A correlation in the three-state Potts antiferromagnet on the dual bow-tie lattice

The infinite dual bow-tie lattice has sites A, B and C in each cell (x,y). The bonds are A–B, A–B(1,0), A–C(0,−1), B–C, B–C(−1,0) and their translates, where a bare letter means cell 0. Each site has one of the colours a, b, c, and δᵢⱼ is 1 for equal colours and 0 otherwise. The Boltzmann weight has a factor (3/5)^δᵢⱼ for each bond. Bound ⟨δᵢⱼ⟩ on sites B and B(1,0), averaged over the lattice's symmetries, in any periodic Gibbs state.

Bounds are rounded outwards (lower ones down, upper ones up), and the gaps between them come from the printed numbers.

Averaging over lattice symmetries and permuting the colours keeps a state Gibbs. In a Gibbs state any finite set of free sites has Boltzmann probabilities given its boundary (the Dobrushin–Lanford–Ruelle equations), but the boundary's distribution is unknown. So any quantity's average lies between its least and greatest conditional mean, and terms that average to zero by symmetry may be added to it first. The tables give these conditional means, with one boundary state for each distinct row of means, and in each ⟨X⟩ is the wanted average.

Let site 0 = A be free, with the boundary 1 = B, 2 = B(1,0), 3 = C(0,−1). Take X = δ₁₂.
boundary | odds a:b:c | X
aaa | 27:125:125 | 1
aba | 9:15:25 | 0
X is least at aba, so ⟨X⟩ ≥ 0. X is greatest at aaa, so ⟨X⟩ ≤ 1.

Let sites 0 = A and 1 = B be free, with the boundary 2 = B(1,0), 3 = C(0,−1), 4 = A(−1,0), 5 = C, 6 = C(−1,0). Take X = δ₁₂, Y = δ₁₅, V = δ₂₅ and W = δ₀₂. By symmetry ⟨Y⟩ = ⟨V⟩ and ⟨W⟩ = ⟨Y⟩.
boundary | X | Y | V | W | X − (1/15)(Y − V) + (1/9)(W − Y) | X − (1/4)(Y − V) + (1/4)(W − Y)
aaaaa | 0.109 | 0.109 | 1 | 0.174 | 0.176 | 0.348
aaaab | 0.203 | 0.203 | 1 | 0.166 | 0.252 | 0.393
aaaba | 0.203 | 0.299 | 0 | 0.166 | 0.168 | 0.095
aaabb | 0.333 | 0.177 | 0 | 0.155 | 0.319 | 0.283
aaabc | 277/767 | 245/767 | 0 | 9/59 | 0.321 | 0.240
aabab | 0.333 | 0.333 | 1 | 0.155 | 0.358 | 0.455
aabac | 277/767 | 277/767 | 1 | 9/59 | 0.381 | 0.469
aabbb | 0.4818 | 0.0920 | 0 | 0.1421 | 0.481 | 0.471
aabbc | 0.5408 | 0.1722 | 0 | 27/197 | 0.525 | 0.489
aabcb | 0.541 | 0.287 | 0 | 27/197 | 0.505 | 0.432
abaaa | 0.101 | 0.101 | 1 | 0.305 | 0.184 | 0.377
abaab | 147/767 | 147/767 | 1 | 227/767 | 0.257 | 0.420
abaac | 0.188 | 0.188 | 1 | 0.291 | 0.254 | 0.417
ababa | 147/767 | 245/767 | 0 | 227/767 | 386/2301 | 0.106
ababb | 245/767 | 147/767 | 0 | 215/767 | 0.317 | 0.294
ababc | 49/143 | 49/143 | 0 | 3/11 | 0.312 | 0.240
abaca | 0.188 | 0.288 | 0 | 0.291 | 0.169 | 0.117
abacb | 49/143 | 45/143 | 0 | 3/11 | 0.317 | 0.253
abacc | 147/473 | 81/473 | 0 | 3/11 | 0.311 | 0.293
abbab | 245/767 | 245/767 | 1 | 215/767 | 0.360 | 0.480
abbac | 49/143 | 49/143 | 1 | 3/11 | 0.379 | 0.490
abbbb | 0.4685 | 0.1012 | 0 | 0.2605 | 0.479 | 0.483
abbbc | 0.5233 | 0.1884 | 0 | 0.2499 | 0.518 | 0.492
abbcb | 0.523 | 0.288 | 0 | 0.250 | 0.500 | 0.442
abbcc | 245/473 | 81/473 | 0 | 117/473 | 0.515 | 85/172
abcac | 147/473 | 147/473 | 1 | 3/11 | 0.353 | 0.474
abcbc | 245/473 | 147/473 | 0 | 117/473 | 0.490 | 0.424
abccc | 0.455 | 0.090 | 0 | 0.253 | 0.467 | 0.473
X − (1/15)(Y − V) + (1/9)(W − Y) is least at ababa, so ⟨X⟩ ≥ 386/2301. X − (1/4)(Y − V) + (1/4)(W − Y) is greatest at abbcc, so ⟨X⟩ ≤ 85/172.

Let sites 0 = A, 1 = B and 2 = B(1,0) be free, with the boundary 3 = C(0,−1), 4 = A(−1,0), 5 = C, 6 = C(−1,0), 7 = A(1,0), 8 = C(1,0). Take X = δ₁₂, Y = (δ₀₁ + δ₀₂)/2 and V = (δ₁₄ + δ₁₅ + δ₁₆ + δ₂₅ + δ₂₇ + δ₂₈)/6. By symmetry ⟨Y⟩ = ⟨V⟩.
boundary | X | Y | V | X + (9/19)(Y − V) | X − (1/5)(Y − V)
aaaaaa | 0.432 | 0.252 | 0.102 | 0.503 | 0.402
aaaaab | 0.400 | 0.249 | 0.166 | 0.439 | 0.383
aaaabb | 0.3545 | 0.2462 | 0.1649 | 0.393 | 0.338
aaaabc | 0.3446 | 0.2455 | 0.2186 | 0.357 | 0.339
aaabab | 0.401 | 0.243 | 0.228 | 0.408 | 0.398
aaabac | 0.3593 | 0.2490 | 0.2305 | 0.368 | 0.356
aaabbb | 0.385 | 0.236 | 0.226 | 0.390 | 0.383
aaabbc | 0.34625 | 0.24006 | 0.28183 | 0.326 | 0.355
aaabcc | 0.319 | 0.246 | 0.230 | 0.327 | 0.316
aababb | 0.3554 | 0.2304 | 0.1614 | 0.388 | 0.342
aababc | 0.3193 | 0.2315 | 0.2242 | 0.323 | 0.318
aabacc | 0.29488 | 0.23500 | 0.22530 | 0.29947 | 0.293
aabbab | 0.401 | 0.226 | 0.224 | 0.402 | 0.401
aabbac | 0.3486 | 0.2324 | 0.2801 | 0.326 | 0.358
aabbbb | 0.4014 | 0.2176 | 0.1586 | 0.429 | 0.390
aabbbc | 0.3635 | 0.2196 | 0.2212 | 0.363 | 0.364
aabbcc | 0.3249 | 0.2252 | 0.2228 | 0.326 | 0.324
aabcac | 59/169 | 3/13 | 1/3 | 0.301 | 0.370
aabcbb | 0.351 | 0.224 | 0.214 | 0.356 | 0.349
aabcbc | 197/559 | 123/559 | 0.275 | 0.326 | 0.363
ababcc | 0.297 | 0.242 | 0.229 | 0.303 | 0.294
abbbbb | 0.435 | 0.206 | 0.092 | 0.489 | 0.412
abbbbc | 0.408 | 0.207 | 0.154 | 0.433 | 0.397
abbbcc | 0.367 | 0.213 | 0.155 | 0.394 | 0.355
abbcbc | 0.41154 | 0.20386 | 0.21457 | 0.406 | 0.4137
abbccc | 0.397 | 0.206 | 0.215 | 0.393 | 0.399
X + (9/19)(Y − V) is least at aabacc, so ⟨X⟩ ≥ 0.2994. X − (1/5)(Y − V) is greatest at abbcbc, so ⟨X⟩ ≤ 0.4137.

Using every such identity gives a linear program for the boundary states' probabilities. Each row below adds one set of free sites, which replaces any that it contains. Gaps are relative to |⟨δᵢⱼ⟩ − 1/3|, the distance from random states, which is 0.0307 at the last row's midpoint.
region added | unknowns | ⟨δᵢⱼ⟩ ≥ | ⟨δᵢⱼ⟩ ≤ | gap | time
each single site | 12 | 0.000 | 1.000 | 3257% | 0.02 s
C(0,−1), A | 16 | 0.000 | 1.000 | 3257% | 0.02 s
A, B | 49 | 0.248 | 0.478 | 749% | 0.05 s
A, B, C | 33 | 0.251 | 0.477 | 736% | 0.03 s
A, B, B(1,0) | 103 | 0.335 | 0.403 | 221% | 0.09 s
A, B, C, B(1,0) | 52 | 0.335 | 0.403 | 221% | 0.04 s
A, C, A(1,0), B(1,0), C(1,0) | 96 | 0.343 | 0.401 | 189% | 0.2 s
A, B, C, A(1,0), B(1,0), C(1,0) | 204 | 0.355 | 0.373 | 59% | 4 s

In row 6, the range is [0.325, 0.420] from one region and its own symmetries alone, the same with identities between single sites and [0.335, 0.403] with those between pairs. The largest shifts, in total variation, that each neighbour alone can cause in a site's distribution sum to as much as 4×50/227 ≈ 0.881, so Dobrushin's criterion proves the Gibbs state unique. With the weight (3/5)^(δᵢⱼ) changed to w^(δᵢⱼ), row 6 gives [0.298, 0.666] at w = 1/4, [0.323, 0.521] at w = 2/5, [0.334, 0.357] at w = 3/4 and [0.334, 0.343] at w = 5/6.